Bottom of the lowest band, from local energies, in a tetragonal lattice with space group P4nc

A particle in the infinite continuum has H = −∇² + V, where

V = −0.3 C₁ + 0.2 C₂ − 0.2 C₃
C₁ = cos x sin z + cos y sin z
C₂ = sin 2z
C₃ = sin 2x sin y − sin x sin 2y

The coordinates are the phases bᵢ·r of the cell's reciprocal basis, so ∇² = ∂x² + ∂y² + 0.75∂z², with energies in units of ħ²b₁²/2m. Reciprocal vectors G = (h, j, l) have integer entries, and |G|² = h² + j² + 0.75l². Bound the least energy E₀, which is measured from V's mean.

Bounds and percentage ranges are rounded outwards (lower limits down, upper ones up). Percentages come from the printed numbers.

Term by term V ≥ −(0.3×2 + 0.2×1 + 0.2×2) = −1.2, and subdividing the cell proves V ≥ v = −0.698. To improve on E₀ ≥ −0.698, write H = (∇ + ∇S)†·(∇ + ∇S) + ε, with S real and periodic. Here ε = V + ∇²S − |∇S|² is the local energy of exp(−S). The first term is nonnegative and annihilates exp(−S), so min ε ≤ E₀ ≤ max ε (Barta).

Build S from C₁, C₂ and C₃. Each symmetrized wave C below has −∇²C = tC, so its coefficient in ∇Cᵢ·∇Cⱼ is that in CᵢCⱼ times (tᵢ + tⱼ − t)/2.

wave | t | size at most
C₁ | 1.75 | 2
C₂ | 3 | 1
C₃ | 5 | 2
C₄ = cos x cos z + cos y cos z | 1.75 | 2
C₅ = cos x cos y | 2 | 1
C₆ = cos 2z | 3 | 1
C₇ = cos 2x + cos 2y | 4 | 2
C₈ = cos x cos y cos 2z | 5 | 1
C₉ = cos 2x cos 2z + cos 2y cos 2z | 7 | 2
C₁₀ = cos x cos 3z + cos y cos 3z | 7.75 | 2
C₁₁ = sin 2x sin y sin 2z − sin x sin 2y sin 2z | 8 | 2
C₁₂ = cos 3x cos y + cos x cos 3y | 10 | 2
C₁₃ = sin 3x sin y sin z − sin x sin 3y sin z | 10.75 | 2
C₁₄ = cos 4z | 12 | 1
C₁₅ = cos 4x + cos 4y | 16 | 2
C₁₆ = cos 3x cos 3y | 18 | 1
C₁₇ = cos 4x cos 2y + cos 2x cos 4y | 20 | 2

C₁² = 1/2 + C₅ − (1/2) C₆ + (1/4) C₇ − C₈ − (1/4) C₉, so |∇C₁|² = 7/8 + (3/4) C₅ − (1/8) C₆ − (1/16) C₇ + (3/4) C₈ + (7/16) C₉
C₁C₂ = (1/2) C₄ − (1/2) C₁₀, so ∇C₁·∇C₂ = (3/4) C₄ + (3/4) C₁₀
C₁C₃ = (1/2) C₁₃, so ∇C₁·∇C₃ = −C₁₃
C₂² = 1/2 − (1/2) C₁₄, so |∇C₂|² = 3/2 + (3/2) C₁₄
C₂C₃ = C₁₁, so ∇C₂·∇C₃ = 0
C₃² = 1/2 − (1/2) C₅ − (1/4) C₇ + (1/2) C₁₂ − (1/4) C₁₅ − (1/2) C₁₆ + (1/4) C₁₇, so |∇C₃|² = 5/2 − 2 C₅ − (3/4) C₇ + (3/4) C₁₅ + 2 C₁₆ − (5/4) C₁₇

For S = s₁C₁ + s₂C₂ + s₃C₃, ε has mean −0.875 s₁² − 1.5 s₂² − 2.5 s₃², and its terms include C₁ times −0.3 − 1.75 s₁, C₂ times 0.2 − 3 s₂ and C₃ times −0.2 − 5 s₃.

The coefficients −6/35, 1/15 and −0.04 would make ∇²S cancel V. Tuned for a term-by-term estimate, S = −0.17 C₁ + 0.066 C₂ − 0.04 C₃ gives
ε = −0.0358215 − 0.0025 C₁ + 0.002 C₂ + 0.01683 C₄ − 0.018475 C₅ + 0.0036125 C₆ + 0.00300625 C₇ − 0.021675 C₈ − 0.01264375 C₉ + 0.01683 C₁₀ + 0.0136 C₁₃ − 0.006534 C₁₄ − 0.0012 C₁₅ − 0.0032 C₁₆ + 0.002 C₁₇.
The waves add up to at most 0.19272 in size, so E₀ ≥ −0.2286.

Tuned for the true minimum, S = −0.14 C₁ + 0.068 C₂ − 0.036 C₃ gives
ε = −0.027326 − 0.055 C₁ − 0.004 C₂ − 0.02 C₃ + 0.01428 C₄ − 0.012108 C₅ + 0.00245 C₆ + 0.002197 C₇ − 0.0147 C₈ − 0.008575 C₉ + 0.01428 C₁₀ + 0.01008 C₁₃ − 0.006936 C₁₄ − 0.000972 C₁₅ − 0.002592 C₁₆ + 0.00162 C₁₇.
At (0, 0, π), ε ≈ −0.1298, and subdivision proves −0.1402 ≤ ε ≤ 0.103 everywhere.

Since min ε is concave in S, it can be maximized numerically, and then proved by subdivision. The listed waves join S in order of their terms' sizes in the last ε above. The shortfall is measured from the upper end of −0.03652 ≤ E₀ ≤ −0.03651, which Ritz's method and a Schur complement give in 472 fully symmetric functions (the ground state is positive, so it has that symmetry).

waves in S | rounded coefficients of C₁, C₂, C₃ | E₀ ≥ | relative shortfall | time
C₁, C₂ and C₃ | −0.14, 0.068, −0.037 | −0.1397 | 283% | 63 ms
+ C₄, C₁₀ | −0.16, 0.056, −0.038 | −0.0882 | 142% | 0.1 s
+ C₈, C₉, C₁₃ | −0.17, 0.063, −0.039 | −0.0590 | 62% | 0.3 s
+ C₅, C₇, C₁₄, C₁₆, C₁₇ | −0.17, 0.066, −0.040 | −0.0446 | 22% | 4.3 s
+ C₆, C₁₁, C₁₂, C₁₅ | −0.17, 0.066, −0.040 | −0.0417 | 14% | 0.7 s
+ 17 more from the previous row's ε | −0.17, 0.067, −0.040 | −0.0394 | 7.9% | 1.2 s

Add one wave to C₁, C₂ and C₃ and optimize again, for six of the 14 others. C₄ with a rounded coefficient of 0.016 gives E₀ ≥ −0.0890 (removing 49% of the shortfall), C₅ with −0.030 gives −0.0906 (48%), C₈ with −0.013 gives −0.0901 (48%), C₉ with −0.0038 gives −0.0998 (39%) and C₁₀ with 0.0038 gives −0.0988 (40%). C₁₃ removes little or nothing.

Second-order perturbation theory gives −0.3²×(1/2)/1.75 − 0.2²×(1/2)/3 − 0.2²×(1/2)/5 ≈ −0.03638, which is provably too high, by 0.35% to 0.39% of |E₀|.